Bound states of a network with one attractive vertex and two leads

The wires are AB, AC, AD, BD, BE, EF of length 1; AF, CE, CF of length 2. Half-infinite leads start at A and D. A continuous ψ has the energy ∫ψ′² + Σαψ(vertex)², with α = −3 at A; α = 0 at B and D; α = 2 at C, E and F. Count the levels λ = −κ² below the continuum, and bound them.

Bounds on λ and κ are rounded outwards (lower ones down, upper ones up), and for the supersolution κ coth κℓ is rounded down and κ/sinh κℓ up. Percentages and factors come from the printed bounds, and are rounded up.

For given vertex values, named after the vertices, the least energy is approached with ψ linear on the wires and nearly constant on the leads:

A²/2 + 3B² + 4C² + 2D² + 9E²/2 + 4F² − 2AB − 2AC − 2AD − AF − 2BD − 2BE − CE − CF − 2EF
= 2(D − A/2 − B/2)² + (5/2)(B − 3A/5 − 2E/5)² − (9/10)(A + 10C/9 + 2E/3 + 5F/9)² + (46/9)(C + 3E/92 + F/92)² + (827/184)(E − 123F/827)² + (3455/827)F².

With one negative square, there is exactly one negative level.

Cutting every wire at its midpoint lowers all levels, and forcing ψ = 0 at a vertex's neighbours raises the lowest. Either way, each attractive vertex is left at the centre of a star, whose κ solves one equation.

vertex | cut star | pinned star
A | κ[1 + 3 tanh(κ/2) + tanh(κ)] = 3, κ ≤ 0.969 | unbound: Σ1/ℓ = 7/2 ≥ 3

So λ₁ ≥ −0.939. No pinned star binds, though the network does.

For given vertex values, the least energy plus κ²∫ψ² is a quadratic form. Its matrix Q has the diagonal α + κ×(leads) + Σκ coth κℓ and the off-diagonals −κ/sinh κℓ. At κ = 0.48, (κ coth κℓ, κ/sinh κℓ) is (1.075, 0.963) for ℓ = 1; (0.644, 0.431) for ℓ = 2. Rounded down and applied to (107, 55, 27, 60, 17, 17), Q gives

A: 1.349×107 − 0.963×(55 + 27 + 60) − 0.431×17 = 0.27
B: 3.225×55 − 0.963×(107 + 60 + 17) = 0.183
C: 4.363×27 − 0.963×107 − 0.431×(17 + 17) = 0.106
D: 2.630×60 − 0.963×(107 + 55) = 1.794
E: 4.794×17 − 0.963×(55 + 17) − 0.431×27 = 0.525
F: 4.363×17 − 0.431×(107 + 27) − 0.963×17 = 0.046

Such a positive vector with no negative row (a supersolution) makes Q positive semidefinite, so λ₁ ≥ −0.2304. In general Q has one negative pivot for each level below −κ². Take the pivots from A to F.

At κ = 0.476 they are 1.34, 2.53, 3.48, 0.476, 2.74, 0.121, and at 0.475 the negative one is F's −0.035, so −0.22658 ≤ λ₁ ≤ −0.22562.

Against that upper bound, κ² of the deepest cut star overstates the binding energy by at most a factor of 4.2, and the supersolution, with κ set just above the numerical ground state's, overstates it by at most 2.2%.

With R the inverse of the zero-energy form's matrix, changing one α by −1/Rᵥᵥ makes that form singular, and a level passes through zero.

vertex | α | Rᵥᵥ | the count becomes
A | −3 | −0.6839 | 0 for α ≥ about −1.54
B | 0 | 0.1120 | 2 for α < about −8.93
C | 2 | 0.1959 | 2 for α < about −3.10
D | 0 | 0.1192 | 2 for α < about −8.39
E | 2 | 0.2278 | 2 for α < about −2.39
F | 2 | 0.2394 | 2 for α < about −2.18